Heat-bath dynamics of the Widom–Rowlinson chain

Each site of an infinite chain has a spin +, 0 or −. There may be no bond +− or −+. A configuration's weight has a factor 1/2 for each spin 0. At rate 1 each site is redrawn given all the others. Bound the generator's gap Δ in equilibrium.

All bounds are rounded outwards (lower ones down, upper ones up). The percentage width comes from the printed bounds, as does the percentage after “at least”, which is rounded down.

Minus the generator is H = Σhᵢ, with projectors hᵢ = 1 − (conditional average over site i). In each context, with a dot for that site, the odds of +:0:− are
2:1:0 in +·+ +·0 0·+
2:1:2 in 0·0
0:1:2 in 0·− −·0 −·−
Elsewhere its value is forced.
The moves connect all fillings of 2 or more sites, so only constants are invariant.

Path coupling gives Δ ≥ κ if a one-site difference between two copies always heals faster, by κ, than it spreads. The same update rule extends to forbidden configurations, so the copies may pass through those. The difference heals at rate 1, and spreads at the total variation by which it shifts a neighbour's law. When the site beyond is +, 0, −, that is:
difference | either side | worst total
+/0 | 0, 2/5, 2/3 | 4/3
+/− | 2/3, 2/3, 2/3 | 4/3
0/− | 2/3, 2/5, 0 | 4/3
So κ = 1 − 4/3 = −1/3, which fails.

H² is H plus anticommutators, and only nearby ones can be negative. They obey {hᵢ,hⱼ} ≥ −c(hᵢ + hⱼ), with c the largest canonical correlation below 1 between the two sites, given the rest. The leading cases, one for each nonzero value:
context | joint weights | c²
+··0 | [[4,2,0], [2,1,2], [0,0,0]] | 4/15
+··− | [[0,2,0], [0,1,2], [0,0,0]] | 4²/(2·3·3·2) = 4/9
So c ≤ 2/3: H² ≥ (1 − 2c)H has coefficient −1/3 and fails.

The transfer matrix on +, 0, − is [[2,1,0], [2,1,2], [0,1,2]]/2. From (x − 1)(2x² − 3x − 1) = 0 its top eigenvalue is (3 + √17)/4, with left vector (1, 0.7808, 1) and right (1, 1.562, 1). Unrounded, these give P(++) = 0.174, P(+0) = 0.136, P(0+) = 0.136, P(00) = 0.106, P(0−) = 0.136, P(−0) = 0.136, P(−−) = 0.174, which add up to 1 before rounding.

Upper bounds. A test function Σₓe^(ikx)uₓ gives Δ ≤ f/S, its Dirichlet form over its variance, per site. Below, [w] is 1 where the string w occurs and 0 elsewhere. For u = spin at k = 0, f sums probability × rate × |change|² over one direction of each move that contributes: +(0→+)+ 0.0490 × 2/3 × 1; +(0→+)0 0.0382 × 2/3 × 1; 0(0→+)+ 0.0382 × 2/3 × 1; 0(0→+)0 0.0299 × 2/5 × 1; 0(−→+)0 0.0597 × 2/5 × 4; 0(−→0)0 0.0597 × 1/5 × 1; 0(−→0)− 0.0765 × 1/3 × 1; −(−→0) 0.174 × 1/3 × 1. S is the Fourier sum of the covariances at all distances, and both come from unrounded values. The best few distinct bounds from each length of string, with k the best multiple of π/2 or π/3 for each u:
u | mean | covariance at distance 0, 1, … | k | S | f | Δ ≤
spin | 0 | 0.621, 0.349, 0.196 | 0 | 2.21 | 0.287 | 0.130
[+] | 0.311 | 0.214, 0.0779, 0.0504 | 0 | 0.5960 | 0.1195 | 0.201
[0] | 0.379 | 0.235, −0.0371, 0.00585 | π | 0.323 | 0.191 | 0.592
[+] − [0] | −0.0681 | 0.685, 0.00375, 0.0621 | 0 | 0.9384 | 0.5018 | 0.535
[++] | 0.174 | 0.144, 0.0675, 0.0246 | 0 | 0.3995 | 0.1816 | 0.455
[+0] | 0.136 | 0.118, −0.0185, 0.00292 | 0 | 0.0856 | 0.0685 | 0.801
[+++] | 0.0980 | 0.0884, 0.0454, 0.0213 | 0 | 0.260 | 0.192 | 0.739
[+0−] | 0.0490 | 0.0466, −0.00240, −0.00240 | π | 0.04990 | 0.03793 | 0.761
Optimizing u on 2, 3, 4, 5, 6 sites (4, 10, 24, 58, 140 parameters, 0.1 s) gives Δ ≤ 0.128, 0.1173, 0.11663, 0.11654, 0.11653 at k = 0.

Lower bounds. Let εₘ be the least nonzero level of m consecutive terms with the worst fixed boundary. Terms more than 1 apart commute, so their products are ≥ 0, and ‖h‖ ≤ 1. Squaring the block and adding its translates, as Knabe did, then gives Δ ≥ (mεₘ − 1)/(m − 1), which no length below makes positive. Gosset and Mozgunov's weights j(m + 1 − j) on the terms give (28/27)(ε₆ − 3/28) at m = 6. A semidefinite program also finds a γ for which H² − γH splits into positive m-term pieces and positive distant products, so Δ ≥ γ.
m | largest matrix | εₘ ≥ | that boundary | Gosset–Mozgunov | unknowns in the program | γ | seconds
2 | 7 | 1/3 | +…− | none | 9 | fails (≈ −0.33) | 0.02
3 | 17 | 0.2399 | 0…0 | none | 79 | 0.0680 | 0.07
4 | 41 | 0.1952 | 0…0 | none | 528 | 0.1106 | 0.2
5 | 99 | 0.1741 | 0…0 | 0.0341 | 3244 | 0.11564 | 7
6 | 239 | 0.1604 | 0…0 | 0.0552 | – | not run | 0.07

So 0.11564 ≤ Δ ≤ 0.11653, a width of 0.76% of the upper bound. The level ε₆ exceeds Δ by at least 37%.